The order of the low levels of two electrons on four charges 2/3 (line, R = 2.5 bohr)

Two electrons move in the continuum around fixed point charges: X(1), X(2), X(3) and X(4) lie on a line in that order, with spacing R, where R = 2.5. In atomic units Ĥ = h₁ + h₂ + 1/r₁₂, with h = −∇²/2 − (2/3)/r_X(1) − (2/3)/r_X(2) − (2/3)/r_X(3) − (2/3)/r_X(4). Energies omit the Coulomb energy among the centres, 3·(4/9)/2.5 + 2·(4/9)/5 + (4/9)/7.5 ≈ 0.770. The point group is D∞h, of whose rotations about the z axis only multiples of 45° are used to sort the states. Levels are numbered 1¹Σg⁺, 2¹Σg⁺, … in each sector. How much of their order can be proved?

Bounds are rounded outwards (lower ones down, upper ones up). Gaps come from the printed numbers.

The states of h below −0.176 are counted by the eigenvalues above 1 of its Birman–Schwinger kernel. Expanding that in 1540 Sturmians, with a bound on the rest, shows that eigenvalue number 28 is at most 0.984, so there are only 27: 5×σg + 4×σu + 3×πu + 2×πg + 2×δg + δu + φu. Gaussian orbitals |i⟩ approximate those, and πu + σu + σg + πg more allow for correlation. Bounds on their residuals prove h ≥ Σ eᵢ|i⟩⟨i| − 0.176(1 − P), where P projects on all 33. These are the main ones used below, with their radius about the centre of charge, their mean inverse distance from each kind of centre (which shows where they sit) and their e:

orbital | √⟨r²⟩ | ⟨1/r_X(1)⟩ | ⟨1/r_X(2)⟩ | e
1σg | 2.29 | 0.31 | 0.62 | −0.9179
1σu | 3.29 | 0.42 | 0.45 | −0.7598
2σg | 4.06 | 0.44 | 0.35 | −0.5807
1πu | 3.73 | 0.23 | 0.32 | −0.4868
2σu | 4.7 | 0.33 | 0.40 | −0.4128
3σg | 5.1 | 0.20 | 0.26 | −0.3833

Without repulsion a configuration has its bare energy, the sum of its e. A state with an electron outside P is only known to lie above −0.9179 − 0.176 = −1.0939, a ceiling on every bound from these orbitals. Bazley's projection restores part of the repulsion: by Cauchy–Schwarz, 1/r₁₂ is at least the operator that is (Q r₁₂ Q)⁻¹ on a set Q of configurations and 0 elsewhere, so that replacement lowers every level. Here Q holds all 1089 products, and the true Ĥ in the same space gives upper bounds (17 s). Each gap is relative to the level's distance below the one-electron ion at −0.918.

level | leading configuration (uncertified) | its bare energy | lower | upper | gap
1¹Σg⁺ | (1σg)² 76% | −0.9179 − 0.9179 = −1.8358 | −1.487 | −1.480 | 1.2%
1³Σu⁺ | 1σg 1σu 94% | −0.9179 − 0.7598 = −1.6777 | −1.444 | −1.440 | 0.77%
1¹Σu⁺ | 1σg 1σu 76% | −0.9179 − 0.7598 = −1.6777 | −1.318 | −1.306 | 3.1%
1³Σg⁺ | 1σg 2σg 93% | −0.9179 − 0.5807 = −1.4986 | −1.265 | −1.256 | 2.7%
2¹Σg⁺ | (1σu)² 42% | −0.7598 − 0.7598 = −1.5196 | −1.253 | −1.238 | 4.7%
1³Πu | 1σg 1πu 88% | −0.9179 − 0.4868 = −1.4047 | −1.166 | −1.162 | 1.6%
3¹Σg⁺ | 1σg 2σg 38% | −0.9179 − 0.5807 = −1.4986 | −1.159 | −1.137 | 10%
1¹Πu | 1σg 1πu 75% | −0.9179 − 0.4868 = −1.4047 | −1.142 | −1.136 | 2.8%
2³Σu⁺ | 1σu 2σg 72% | −0.7598 − 0.5807 = −1.3405 | −1.139 | −1.127 | 5.7%
2³Σg⁺ | 1σg 3σg 84% | −0.9179 − 0.3833 = −1.3012 | −1.110 | −1.106 | 2.1%
3³Σu⁺ | 1σg 2σu 53% | −0.9179 − 0.4128 = −1.3307 | −1.106 | −1.101 | 2.7%

The same calculation puts every other level at −1.100 or above, so exactly 4·1 + 1·2 + 5·3 + 1·6 = 27 states lie lower, counting each level's spin and spatial degeneracy. The proved order is 1¹Σg⁺ < 1³Σu⁺ < 1¹Σu⁺ < 1³Σg⁺ < 2¹Σg⁺ < 1³Πu < {3¹Σg⁺, 1¹Πu, 2³Σu⁺} < {2³Σg⁺, 3³Σu⁺}, with overlapping enclosures in braces.

Separate Temple–Lehmann bounds with correlated Gaussians narrow 1¹Σg⁺ to [−1.48202813, −1.48202461], 1³Σu⁺ to [−1.44122311, −1.44122124], 1¹Σu⁺ to [−1.30980697, −1.30979846] and 2¹Σg⁺ to [−1.242551, −1.242497].

Where one configuration makes up at least half of both a triplet and a singlet of the same symmetry, the best of these enclosures test Hund's rule. The means are those of the pure configuration in each spin:

configuration | levels | ⟨r₁₂⟩ | ⟨1/r₁₂⟩ | singlet − triplet | lower level
1σg 1σu | 1³Σu⁺, 1¹Σu⁺ | 4.46, 2.83 | 0.259, 0.473 | [0.13141427, 0.13142465] | triplet
1σg 1πu | 1³Πu, 1¹Πu | 4.30, 3.80 | 0.272, 0.340 | [0.020, 0.030] | triplet